Ground state of 27 particles with the logarithmic repulsion −ln r on an oblate spheroid

27 identical classical particles lie on the spheroid ρ² + (z/0.5)² = 1 (ρ is the distance from the z axis). Each of the 351 pairs adds v = −ln r, with r the straight-line distance. Enclose the lowest energy E₀ over all configurations.

Bounds are rounded outwards (lower ones down, upper ones up). Gaps come from the printed bounds.

The tangent in r² at r = 1.44 gives v ≥ 0.13535 − 0.24113r² (rounded outwards). All points lie in a ball of squared radius 1, so Σ_pairs r² ≤ 729, and E₀ ≥ −128.3. A regular 27-gon at ρ = 1 has the distances 0.232, 0.461, 0.684, 0.898, 1.099, 1.286, 1.455, 1.604, 1.732, 1.836, 1.916, 1.97, 1.997. Unrounded, they give v = 1.460, 0.7739, 0.3797, 0.1080, −0.09442, −0.2512, −0.3748, −0.4727, −0.5493, −0.6078, −0.6502, −0.6778, −0.6915, so E₀ ≤ −44.49.

The best of 600 numerical descents (point group C2), with its particles grouped by place on the meridian, and with distances and energies from the unrounded positions:
particles | ρ | z | azimuths φ (°) | nearest r | Σv within
27 | 0.94 to 1 | −0.17 to 0.17 | 0 4 22 40 44 62 78 86 101 116 128 141 156 168 182 195 208 222 236 248 262 276 287 302 317 326 342 | 0.33 to 0.35 | −47.661
The total, verified and rounded up, gives E₀ ≤ −47.661.

Let K(x, x′) = Σ_m K_m(s, s′) cos m(φ − φ′), s being the place on the meridian. If each K_m is a positive semidefinite form in a few functions of s, then Σ_ij K, with i = j included, is a sum of squares. Subtracting it and sharing the one-body terms among the pairs gives E₀ ≥ 351 min [v − 2K(x, x′) + W(x) + W(x′)] with W = −K(x, x)/26. With functions adapted to the trial configuration above, a semidefinite program picks K at sampled positions, and the minimum is then bounded rigorously on small cells that cover all positions. Its dual, the relaxed optimum, is a pair distribution that no configuration need have. The table gives its (uncertified) particle count and mean z. Gaps are relative to 27a|v′(a)| = 27.0, with a = 0.332 the median nearest distance.
functions for m = 0, 1, … | relaxed optimum | lower bound | gap | seconds
4 2 1 1 1 1 | 27 at ≈0 | −59.8 | 45% | 4.0
6 4 3 2 1 1 1 | 27 at ≈0 | −55.24 | 28% | 4.6
8 6 5 4 3 3 2 2 1 1 | 27 at ≈0 | −49.64 | 7.3% | 4.7
11 9 8 7 6 5 4 4 3 3 2 2 1 1 | 27 at ≈0 | −47.932 | 1.0% | 9.1
13 11 10 10 9 8 7 6 5 5 4 3 3 2 2 2 1 1 | 27 at ≈0 | −47.747 | 0.32% | 17

Of the best kernel's gap of 0.086 (with shares from unrounded values), 13% is the trial's Σ_ij K, led by m = 9 (5%) and m = 5 (3%). Passing from sampled positions to whole cells loses 55%, and the rest is pairs above the minimum.

In all, −47.747 ≤ E₀ ≤ −47.661, a gap of 0.32% against the tangent's 299%.